The second electron miniband of a nonpolar ZnO/MgZnO superlattice with six layers in 8.1 nm

At zero in-plane momentum, an electron's envelope u(z) has H = −(d/dz) p (d/dz) + V, with p = (38.1/m) meV nm² for a relative mass m. These model layers repeat without end:

layer | material | d (nm) | V (meV) | m
1 | Mg0.3Zn0.7O | 1.2 | 420 | 0.3
2 | ZnO | 1.2 | 0 | 0.24
3 | Mg0.3Zn0.7O | 1.2 | 420 | 0.3
4 | Mg0.1Zn0.9O | 1.5 | 140 | 0.26
5 | Mg0.3Zn0.7O | 1 | 420 | 0.3
6 | ZnO | 2 | 0 | 0.24

Enclose miniband 2 for all Bloch vectors, in meV.

All bounds are rounded outwards (lower ones down, upper ones up). Widths, gaps and percentages come from the printed bounds.

A free (Neumann) cut lets u jump, so it can only lower the levels. A hard (Dirichlet) one forces u = 0, and can only raise them. Neither leaves any dependence on the Bloch vector. Cutting all six interfaces leaves boxes with levels V + p(jπ/d)², from j = 0 if free and j = 1 if hard. Here p ≈ 127.00, 158.75, 127.00, 146.538, 127.00, 158.75 and pπ²/d² ≈ 870.44, 1088.1, 870.44, 642.79, 1253.4, 391.70. Rounded outwards, the free levels start 0, 0, 140 and the hard ones 392, 783, 1089.

Cutting through the middles of layers 1, 3 and 5 leaves three wells.

between layers | lowest free levels ≥ | lowest hard levels ≤
1 and 3 | 174.0, 600.8 | 299.2, 1186.7
3 and 5 | 240.1 | 364.3
5 and 1 | 106.2, 406.3 | 169.9, 683.2

Sorted, these put miniband 2 in [174.0, 299.2] and miniband 3 above 240.1, which doesn't separate them.

Each level is certified by a count. A layer's solution with end values u and w gives ⟨H − E⟩ = a(u² + w²) − 2buw, where q = √(|E − V|/p), a = pq cot qd and b = pq/sin qd (hyperbolic if E < V). Adding these forms gives an exact Schur complement, a cyclic matrix in which neighbouring interfaces couple by −b (the last by +b if u is antiperiodic). So the levels below E number Σ ⌊qd/π⌋, over layers with E > V, plus that matrix's negative pivots (Wittrick–Williams).

By Floquet theory the bottom of miniband 2 is the second antiperiodic level. At E = 214.4, with p and q unrounded in the later columns:

layer | E − V | q | qd | a | b
1 | −205.6 | 1.2724 | 1.527 | 177.594 | 73.679
2 | 214.4 | 1.1621 | 1.395 | 32.855 | 187.391
3 | −205.6 | 1.2724 | 1.527 | 177.594 | 73.679
4 | 74.4 | 0.7125 | 1.069 | 57.311 | 119.109
5 | −205.6 | 1.2724 | 1.272 | 189.118 | 98.258
6 | 214.4 | 1.1621 | 2.324 | −173.068 | 252.959

From the interface before layer 1, the diagonal is 4.526, 210.449, 210.449, 234.905, 246.429, 16.050 and the corner entry 252.959. These rounded entries have pivots 4.5, −989, 246, 213, 180, 0.66, of the same signs as the exact ones, so the count is 0 + 1 = 1 and the bottom is above 214.4.

The top of miniband 2 is the second periodic level. At E = 222.5:

layer | E − V | q | qd | a | b
1 | −197.5 | 1.2470 | 1.496 | 175.095 | 74.672
2 | 222.5 | 1.1839 | 1.421 | 28.431 | 190.079
3 | −197.5 | 1.2470 | 1.496 | 175.095 | 74.672
4 | 82.5 | 0.7503 | 1.125 | 52.477 | 121.833
5 | −197.5 | 1.2470 | 1.247 | 186.883 | 99.211
6 | 222.5 | 1.1839 | 2.368 | −192.340 | 268.918

From the interface before layer 1, the diagonal is −17.245, 203.526, 203.526, 227.572, 239.360, −5.457 and the corner entry −268.918. These rounded entries have pivots −17.2, 527, 135, 186, 160, −0.89, of the same signs as the exact ones, so the count is 0 + 2 = 2 and the top is below 222.5.

Bisecting on the same count gives the levels for each choice of cut:

cut at | bottom ≥ | top ≤ | excess over the last row's width | time
every interface | 0 | 783 | 9603% | –
every barrier | 174.0 | 299.2 | 1451% | 0.3 s
middle of layer 1 only | 191.7 | 240.3 | 502% | 69 ms on average
middle of layer 2 only | 208.7 | 289.1 | 896% | –
middle of layer 3 only | 200.2 | 256.7 | 600% | –
middle of layer 4 only | 211.9 | 225.6 | 70% | –
middle of layer 5 only | 214.03 | 223.10 | 12% | –
middle of layer 6 only | 130 | 291 | 1895% | –
no cut | 214.41 | 222.48 | – | 55 ms

The free cut in layer 1 loses about 23 at the bottom. Adding γu² just after it and subtracting γu² just before it changes nothing in the uncut crystal, but makes the bound 207.85 at γ = 98, 214.37 at γ = 200 and 168.74 at γ = 390 meV nm. These γ are chosen from the uncut crystal's edge state, as about half, once and twice its p(du/dz)/u ≈ 196 there.

With no cut, the bottom is also at most 214.42 and the top at least 222.47, so the width lies in [8.05, 8.07]. Miniband 1 ends in [129.92, 129.93], so the gap below lies in [84.48, 84.50]. Miniband 3 starts in [295.00, 295.01], so the gap above lies in [72.52, 72.54].